Temple's bound for Li₂HeH₂⁹⁺ as a piece of the face-centred cubic lattice

Nuclei 1–5, of charges 1, 3, 2, 3, 1, are fixed at (0,0,0), (1,1,0), (1,2,1), (2,2,2) and (3,3,2), in units of 1.2/√2. An electron in ℝ³, at distances r₁, …, r₅ from them, has H = −½Δ − 1/r₁ − 3/r₂ − 2/r₃ − 3/r₄ − 1/r₅ in atomic units. We enclose its ground energy E from a trial function's mean ⟨H⟩ and variance σ².

Bounds are rounded outwards (lower ones down, upper ones up), and gaps come from the printed numbers. Each basis's ⟨H⟩ and Eckart's numerator are rounded up, and ρ and Eckart's denominator down.

The point group C₂ makes the sites within {1,5} and {2,4} equivalent. The distances, which the sums use unrounded, are
site | to 1 | to 2 | to 3 | to 4 | to 5 | others' charge/distance, summed | ⟨H⟩ in its 1s orbital
1 | 0 | 1.2 | 2.08 | 2.94 | 3.98 | 4.73 | −4.68
2 | 1.2 | 0 | 1.2 | 2.08 | 2.94 | 4.28 | −8.77
3 | 2.08 | 1.2 | 0 | 1.2 | 2.08 | 5.96 | −7.82

The ground state has no node, so the group leaves it unchanged, and all trial functions below are invariant too. If ρ is at most the next level of that symmetry, then ⟨(H−E)(H−ρ)⟩ ≥ 0, so E ≥ ⟨H⟩ − σ²/(ρ − ⟨H⟩) once ⟨H⟩ < ρ. Birman–Schwinger with N Sturmian shells on each of the 5 sites and a bounded tail certifies these floors under the first three such levels:
N | lowest | second | third | time
2 | −14.3 | −11.0 | −8.24 | 10 ms
4 | −10.3 | −7.90 | −5.52 | 20 ms
6 | −9.49 | −7.33 | −5.28 | 70 ms
8 | −9.29 | −7.16 | −5.24 | 0.2 s
11 | −9.193 | −7.081 | −5.217 | 2.3 s
So take ρ = −7.09.

As a first trial function u, add up
e^(−0.6rᵢ²) + 10e^(−3rᵢ²) + 9e^(−20rᵢ²) for i = 2,4;
e^(−0.6r₃²) + 5e^(−3r₃²) + 2e^(−20r₃²).
With T = −½Δ and V = T − H, normalized u has ⟨T⟩ = 3.35, ⟨V⟩ = 12.33, ‖Tu‖² = 48.0, 2⟨Tu,Vu⟩ = 158.6 and ⟨V²⟩ = 207.2. So ⟨H⟩ is in [−8.98, −8.97] and σ² = ‖Hu‖² − ⟨H⟩² ≈ 48.0 − 158.6 + 207.2 − 80.6, from unrounded integrals, is at most 16.0, which gives E ≥ −8.98 − 16.0/1.88 ≥ −17.5.

Now give each site Gaussians with exponents 0.15×2.5ʲ, j = 0–31 for s, 1–10 for p, 1–6 for d and 2–4 for f, and keep their combinations of that symmetry; the interval integrals take 4.8 s. Temple uses the Ritz vector, and Lehmann's bound is Temple's maximized over the basis, which grows in j or in angular momentum, whichever gives the smaller σ². The split is the percentage of σ² within 0.05 of a site, from 0.05 to 0.5, and beyond 0.5 (uncertified).
basis | size | ⟨H⟩ | σ² ≤ | split | Temple | Lehmann | its gap/(−E)
s, j≤3 | 12 | −8.618 | 14.6 | 39/52/9 | −18.18 | −15.23 | 72%
sp, j≤3 | 33 | −8.708 | 13.7 | 41/52/7 | −17.18 | −14.04 | 58%
sp, j≤6 | 63 | −9.112 | 12.9 | 88/12/<1 | −15.50 | −11.85 | 30%
sp, j≤10 | 103 | −9.127 | 2.74 | 98/1/1 | −10.48 | −9.84 | 7.8%
sp, j≤15 | 118 | −9.127 | 0.323 | 88/4/8 | −9.29 | −9.26 | 1.5%
sp, j≤20 | 133 | −9.1275 | 0.0696 | 44/18/38 | −9.162 | −9.160 | 0.36%
spd, j≤20 | 211 | −9.1300 | 0.0328 | 88/4/8 | −9.147 | −9.145 | 0.16%
spd, j≤25 | 226 | −9.13001 | 0.00685 | 43/20/37 | −9.1334 | −9.1332 | 0.035%
spdf, j≤25 | 277 | −9.13013 | 0.00346 | 85/6/9 | −9.1319 | −9.1318 | 0.018%
spdf, j≤31 | 295 | −9.130138 | 0.000714 | 29/28/43 | −9.13049 | −9.13044 | 0.0033%
In the last row Temple's bound is 0.000714/2.04 ≈ 0.00035 under ⟨H⟩, and beats the Sturmian floor −9.193.

Raising the top exponent from 1431 to 139698 divides σ² by 8.5 and lifts Temple's bound by 1.2, while the unrounded ⟨H⟩ moves by 7×10⁻⁵. A missing cusp costs variance in proportion to (charge × ψ)² at the site. The best ψ has |ψ| = 0.060 at {1,5}, |ψ| = 1.8 at {2,4} and |ψ| = 0.79 at {3}, which, counting every site, predicts shares of <1%, 96% and 4%; within 0.05 of the sites, the row sp, j≤10 has <1%, 96% and 4%. In the row sp, j≤6, Lehmann's vector cuts Temple's error, measured from −9.130138, 2.3-fold although only 69% of it is the wanted state; 29% is the last row's second Ritz state, at −7.02.

Leaving out some of the 295 functions moves the two unrounded bounds as follows:
left out | ⟨H⟩ rises by | Lehmann falls by
j>10 | 7.1×10⁻⁵ | 0.66
exponents up to 0.375 | 1.8×10⁻⁵ | 6.2×10⁻⁵
p | 0.0079 | 0.032
d | 0.0018 | 0.011
f | 0.00012 | 0.0014
those on {1,5} | 0.00030 | 0.0031
those on {2,4} | 0.62 | 0.38
those on {3} | 0.051 | 0.022

The second level's floor from N = 2, −11.0, is under E itself and can't serve as ρ. With ρ = −7.9 from N = 4, Temple's last gap would be 0.00058 in place of 0.00035. Ignoring symmetry, ρ couldn't exceed the first excited level, about −8.736 (uncertified), which would widen the gap at least 5.1-fold. Lehmann's method with two levels under ρ = −5.22 gives E ≥ −9.13030. Its floor for the second level of this symmetry, with the second Ritz value, puts that level in [−7.02209, −7.02184], which is [2.10804, 2.10846] above E. By Eckart's inequality, at most (⟨H⟩ − E)/(ρ − E) ≤ 0.00017/2.04 ≤ 8.4×10⁻⁵ of the last Ritz vector's squared norm lies outside the true state. Altogether −9.1303 ≤ E ≤ −9.130138.